The order of the levels of a model metal cluster of 40 electrons with a raised centre

In the continuum in three dimensions, H = −½∇² + V(r) in atomic units, with V(r) = −0.22/(1 + e^((r − 14)/0.8)) + 0.05e^(−0.03r²). The parameters are round model values. A level's label starts with its number of radial nodes plus one. In what order do the bound levels come, as 40 spin-½ particles fill them, and how short a proof does each step have?

Bounds are rounded outwards (lower ones down, upper ones up), and each staircase's heights away from the curve that it bounds, sometimes with an extra margin. Gaps between levels come from the printed numbers.

At a fixed energy ε, the reduced radial function obeys w″ = Qw, with Q = ℓ(ℓ + 1)/r² + 2(V − ε). By Sturm's theorem its zeros count the sector's levels below ε, and raising Q can only remove zeros. So a staircase above Q can prove that one level is below ε, and a staircase below Q that the next is above. The table lists consecutive levels from a validated integration, with the running number of states. It then gives the gap to the next level, between the middles of their intervals and relative to the lower one's binding energy, a separating ε, and the fewest steps found for the two staircases, with at most 60 each and round radii.

level | E between | states | gap | ε | steps
1s | −0.1853 and −0.1852 | 2 | 10% | −0.176 | 7 + 7
1p | −0.1665 and −0.1664 | 8 | 16% | −0.15 | 8 + 9
1d | −0.1400 and −0.1399 | 18 | 17% | −0.128 | 12 + 7
2s | −0.11616 and −0.11615 | 20 | 7.4% | −0.112 | 26 + 35
1f | −0.10757 and −0.10756 | 34 | 26% | −0.099 | 18 + 9
2p | −0.08000 and −0.07999 | 40 | 12% | – | none found
1g | −0.07026 and −0.07025 | 58 | 43% | −0.06 | 17 + 11
2d | −0.04013 and −0.04012 | 68 | 28% | – | none found
1h | −0.02888 and −0.02887 | 90 | – | – | –
In this model the 40 particles close the 2p shell, at least 0.00973 below 1g.

Two of these pairs of staircases are written out below. On a step of height ±k², let a be k times its length. Then y = w′/w becomes k(y + k tanh a)/(k + y tanh a) for +k², and k(y − k tan a)/(k + y tan a) for −k². w starts at zero, and the last step adds a zero if it's entered with y < −k. A wall is an infinitely high step, which starts w at zero or ends the count. Each row gives the radius where a step ends, its height (proved in interval arithmetic), a, the new y and the zeros so far. The proof itself uses unrounded a and y.

For 1f < −0.099, Q = 12/r² + 0.198 − 0.44/(1 + e^(1.25r − 17.5)) + 0.1e^(−0.03r²), and a staircase above Q must give at least one zero:
r | height | a | y | zeros
3.4 | wall | – | ∞ | 0
4.9 | 0.867 | 1.397 | 1.053 | 0
5.9 | 0.307 | 0.5541 | 0.6806 | 0
6.7 | 0.138 | 0.2972 | 0.5153 | 0
7.4 | 0.052 | 0.1596 | 0.4061 | 0
8 | −0.003 | 0.03286 | 0.3251 | 0
8.6 | −0.039 | 0.1185 | 0.2521 | 0
9.2 | −0.068 | 0.1565 | 0.1831 | 0
9.8 | −0.091 | 0.1810 | 0.1151 | 0
10.5 | −0.109 | 0.2311 | 0.03457 | 0
12 | −0.123 | 0.5261 | −0.1599 | 0
12.5 | −0.105 | 0.1620 | −0.2316 | 0
13 | −0.072 | 0.1342 | −0.3031 | 0
13.5 | −0.022 | 0.07416 | −0.3703 | 0
14 | 0.04 | 0.1000 | −0.4297 | 0
14.5 | 0.102 | 0.1597 | −0.4817 | 0
15.5 | 0.19 | 0.4359 | −0.5541 | 0
∞ | 0.233 | – | k ≈ 0.4827 | 1

For 2p > −0.099, Q = 2/r² + 0.198 − 0.44/(1 + e^(1.25r − 17.5)) + 0.1e^(−0.03r²), and a staircase below Q must give at most one zero:
r | height | a | y | zeros
2.75 | 0.102 | 0.8783 | 0.4527 | 0
4.1 | −0.063 | 0.3388 | 0.2227 | 0
5.4 | −0.132 | 0.4723 | 0.02822 | 0
6.9 | −0.176 | 0.6293 | −0.2643 | 0
12.5 | −0.215 | 2.597 | 0.01251 | 1
13.5 | −0.17 | 0.4123 | −0.1656 | 1
14.5 | −0.078 | 0.2793 | −0.2961 | 1
15.5 | 0.054 | 0.2324 | −0.3427 | 1
∞ | 0.147 | – | k ≈ 0.3834 | 1

For 1g < −0.06, Q = 20/r² + 0.12 − 0.44/(1 + e^(1.25r − 17.5)) + 0.1e^(−0.03r²), and a staircase above Q must give at least one zero:
r | height | a | y | zeros
4.5 | wall | – | ∞ | 0
6.1 | 0.723 | 1.360 | 0.9701 | 0
7.1 | 0.251 | 0.5010 | 0.6339 | 0
7.9 | 0.099 | 0.2517 | 0.4754 | 0
8.6 | 0.017 | 0.09127 | 0.3658 | 0
9.3 | −0.038 | 0.1365 | 0.2696 | 0
9.9 | −0.08 | 0.1697 | 0.1901 | 0
10.5 | −0.108 | 0.1972 | 0.1115 | 0
11 | −0.129 | 0.1796 | 0.04386 | 0
12 | −0.141 | 0.3755 | −0.09957 | 0
12.5 | −0.132 | 0.1817 | −0.1751 | 0
13 | −0.103 | 0.1605 | −0.2491 | 0
13.5 | −0.056 | 0.1183 | −0.3168 | 0
14 | 0.003 | 0.02739 | −0.3747 | 0
14.5 | 0.062 | 0.1245 | −0.4226 | 0
15.5 | 0.145 | 0.3808 | −0.4764 | 0
∞ | 0.18 | – | k ≈ 0.4243 | 1

For 2d > −0.06, Q = 6/r² + 0.12 − 0.44/(1 + e^(1.25r − 17.5)) + 0.1e^(−0.03r²), and a staircase below Q must give at most one zero:
r | height | a | y | zeros
3.5 | 0.239 | 1.711 | 0.5219 | 0
4.7 | 0.003 | 0.06573 | 0.3233 | 0
5.7 | −0.098 | 0.3130 | 0.1664 | 0
6.7 | −0.161 | 0.4012 | −0.003302 | 0
7.9 | −0.209 | 0.5486 | −0.2840 | 0
13 | −0.258 | 2.590 | 0.02101 | 1
13.5 | −0.186 | 0.2156 | −0.07268 | 1
14 | −0.134 | 0.1830 | −0.1458 | 1
15 | −0.07 | 0.2646 | −0.2556 | 1
16 | 0.048 | 0.2191 | −0.2785 | 1
∞ | 0.11 | – | k ≈ 0.3317 | 1